Lowest energy at 8 flux quanta per cell in a hexagonal lattice with plane group p6mm

A spinless charge in the infinite plane has H = (−i∇ − A)² + V, with

V = 0.8 C₁ + 0.6 C₂
C₁ = cos 2x + cos 2y + cos(2x − 2y)
C₂ = cos 3x + cos 3y + cos(3x − 3y)

The coordinates are the phases bᵢ·r of the cell's reciprocal basis, so ∇² = ∂x² + ∂x∂y + ∂y², with energies in units of ħ²b₁²/2m. Reciprocal vectors G = (h, j) have integer entries, and |G|² = h² + hj + j². Lengths are in units of 1/b₁. The field B = curl A is uniform, and B times the cell's area is 2π × 8. Bound the bottom E₀ of the spectrum.

Bounds are rounded outwards (lower ones down, upper ones up) unless marked ≈, and the factors exp(−X/2) and √(1 − exp(−X)) below are rounded up. Percentages come from the printed numbers.

The cell's area is 4π²/√0.75, so B ≈ 1.102658, and without V the Landau levels are (2n + 1)B. Term by term V ≥ −(0.8×3 + 0.6×3) = −4.2, and subdividing the cell proves V ≥ v = −1.84. Hence E₀ ≥ B + v ≥ −0.738. By the diamagnetic inequality, E₀ is also at least its value with no field, which plane waves put above −0.255. To mix the two, let K = (−i∇ − A)² ≥ B and write H = 0.7K + (0.3K + V). The bracket is at least the bottom of −0.3∇² + V, which plane waves put above −0.611. So E₀ ≥ 0.7B − 0.611 ≥ 0.160, better than either.

Let P project on the lowest Landau level. It turns a wave exp(iG·r) into exp(−X/2) times a unitary, with X = |G|²/2B. These are the waves of V and V²:

wave | G² | sum of coefficients' sizes ≤ | X | exp(−X/2) ≤
C₁ | 4 | 3 | 1.814 | 0.404
C₂ | 9 | 3 | 4.081 | 0.130
C₃ = cos x + cos y + cos(x − y) | 1 | 3 | 0.453 | 0.798
C₄ = cos(3x − 2y) + cos(3x − y) + cos(2x − 3y) + cos(2x + y) + cos(x − 3y) + cos(x + 2y) | 7 | 6 | 3.17 | 0.205
C₅ = cos(4x − 2y) + cos(2x − 4y) + cos(2x + 2y) | 12 | 3 | 5.44 | 0.066
C₆ = cos 4x + cos 4y + cos(4x − 4y) | 16 | 3 | 7.26 | 0.027
C₇ = cos(5x − 3y) + cos(5x − 2y) + cos(3x − 5y) + cos(3x + 2y) + cos(2x − 5y) + cos(2x + 3y) | 19 | 6 | 8.62 | 0.014
C₈ = cos 5x + cos 5y + cos(5x − 5y) | 25 | 3 | 11.3 | 0.004
C₉ = cos(6x − 3y) + cos(3x − 6y) + cos(3x + 3y) | 27 | 3 | 12.2 | 0.003
C₁₀ = cos 6x + cos 6y + cos(6x − 6y) | 36 | 3 | 16.3 | 0.001

So ‖PVP‖ ≤ 2.4×0.404 + 1.8×0.13 = 1.2036. Each wave leaks out of the level with amplitude √(1 − exp(−X)), so the squared coupling to higher levels is at most (2.4×0.915 + 1.8×0.992)² ≤ 15.86. It's also at most ‖PV²P‖, and
V² = 1.5 + 0.64 C₁ + 0.36 C₂ + 0.48 C₃ + 0.48 C₄ + 0.64 C₅ + 0.32 C₆ + 0.48 C₇ + 0.48 C₈ + 0.36 C₉ + 0.18 C₁₀
makes that at most 1.5 + 1.92×0.404 + 1.08×0.13 + 1.44×0.798 + 2.88×0.205 + 1.92×0.066 + 0.96×0.027 + 2.88×0.014 + 1.44×0.004 + 1.08×0.003 + 0.54×0.001 ≤ 4.36. The two blocks of H are at least B − 1.2036 ≥ −0.1010 and 3B + v ≥ 1.4679. The 2×2 matrix with that diagonal and squared coupling 4.36 gives E₀ ≥ −1.548, which is no improvement. From above, the level's Gaussian state damps each wave by exp(−X). Centred at (1/3, 2/3)π, where C₁ ≈ −1.50 and C₂ ≈ −1.00, it gives E₀ ≤ 0.897.

The unitaries for (1, 0) and (0, 1) commute up to exp(±2πi × 1/8), so they reduce to 8×8 clock and shift matrices, times phases exp(iθ₁) and exp(iθ₂). Now let P keep N levels. At each θ, Ritz's method gives an upper bound. Any E < (2N + 1)B + v is a lower one if no eigenvalue falls below it on subtracting [PV²P − (PVP)²]/[(2N + 1)B + v − E] (Schur). The best state's energy is stationary in θ, so a grid of half-spacing δ misses it by at most ½Σ|V(G)|(|h| + |j|)²δ² ≈ 25.8δ², an allowance that the lower bounds include.

N | (2N + 1)B + v | E₀ ≥ | E₀ ≤ | width/(B − E₀) | allowance for θ | time
1 | 1.47 | −0.195 | 0.540 | 111% | 0.012 | 0.4 s
2 | 3.67 | 0.271 | 0.524 | 38% | 0.0014 | 4.4 s
4 | 8.08 | 0.415 | 0.496 | 12% | 0.0014 | 9.6 s
8 | 16.91 | 0.4403 | 0.4434 | 0.47% | 0.00015 | 30 s
14 | 30.14 | 0.44095 | 0.44119 | 0.036% | 0.00015 | 57 s

So 0.44095 ≤ E₀ ≤ 0.44119, and the lattice lowers the energy by between 0.66146 and 0.66171. The lowest level's upper bound alone finds 85% of the proved 0.66146. At other fields:

flux quanta | B | E₀ | B − E₀
0 | 0 | [−0.255, −0.254] | [0.254, 0.255]
4 | 0.5513 | [0.029, 0.031] | [0.520, 0.523]
8 | 1.102658 | [0.44095, 0.44119] | [0.66146, 0.66171]
16 | 2.2053 | [1.293, 1.297] | [0.908, 0.913]